46 electrons in a three-dimensional parabolic dot

N = 46 electrons have H = Σ½(pᵢ² + rᵢ²) + ΣV(rᵢⱼ) on ℝ³, in oscillator units, with V = 2/r for each of 1035 pair distances r. This is Hooke's atom with ω = 1/4 in atomic units. E is the ground-state energy.

Bounds are rounded outwards (lower ones down, upper ones up), and the constants in the tangent and Onsager bounds in the safe direction. Gaps come from the printed numbers.

Filling shells gives 2 × 1.5 + 6 × 2.5 + 12 × 3.5 + 20 × 4.5 + 6 × 5.5 = 183 for V = 0, of which 181.5 is internal. Keeping fractions x of the internal kinetic energy and y of the trap leaves 181.5√(xy).

Tangent: convexity in r² gives 1/r ≥ 3/(2 × 4.75) − r²/(2 × 4.75³). Over 1035 pairs that uses 46 × 2/4.75³ ≤ 0.85844 of the trap, so E ≥ 1.5 + 181.5√0.14156 + 3105/4.75, at least 723.47.

Pairs: give them 0.4 of the kinetic energy and 0.92 of the trap, as 0.8p²/46 + 0.92r²/92 + 2/r each. Its levels are certified to be at least 0.6693 if even and 0.6709 if odd, and the Young diagram [2²³] allows the most even pairs, (1035 − 483)/2 = 276. So E ≥ 1.5 + 181.5√(0.6 × 0.08) + 276 × 0.6693 + 759 × 0.6709 ≥ 735.20. Giving them everything, as Hall and Post do, yields 731.95.

Onsager: centre a countercharge 46 on the centre of mass, ρ = 0, filling a ball of radius 4.7. Its potential is at least 69(1 − ρ²/66.27)/4.7, and its self-energy is 1269.6/4.7. Spreading each electron in a ball of radius 4.7/∛46 costs at most 0.9∛46/4.7. As field energy is positive, ΣV + 0.88613 × ½Σρᵢ² ≥ 2 × (405.191 − 31.562) up to rounding, so E ≥ 1.5 + 181.5√0.11387 + 747.258, at least 810.00.

From above, average the C(30, 6) determinants of least quanta at internal frequency Ω. By relative quanta q, with 1/r in units of √(Ω/2π):
q | pairs | ⟨1/r⟩ | product
0 | 236359/3712 | 2 | 127.349
1 | 144495/464 | 4/3 | 415.216
2 | 108303/928 | 7/6 | 136.157
3 | 8880/29 | 1 | 306.207
4 | 138045/1856 | 11/12 | 68.180
5 | 60039/464 | 5/6 | 107.829
6 | 17591/928 | 25/32 | 14.809
7 | 3213/232 | 35/48 | 10.098
8 | 1575/3712 | 133/192 | 0.294
The sum is 1186.139, so the energy is 1.5 + 90.75(Ω + 1/Ω) + 946.402√Ω, and Ω = 0.31 gives E ≤ 849.31.

Relative to the shift 849.31 − 183, the gaps are 19% for the tangent, 17% for pairs and 5.9% for Onsager, so 810.00 ≤ E ≤ 849.31.

For other N:
N | free | tangent point | tangent bound | radius | Onsager | Ω | upper
23 | 73.5 | 3.85 | 230.34 | 3.8 | 250.04 | 0.39 | 267.35
45 | 177.5 | 4.7 | 697.63 | 4.65 | 780.40 | 0.31 | 818.61
47 | 188.5 | 4.75 | 749.79 | 4.7 | 840.06 | 0.31 | 880.45
92 | 458 | 5.85 | 2278.02 | 5.8 | 2608.30 | 0.25 | 2697.32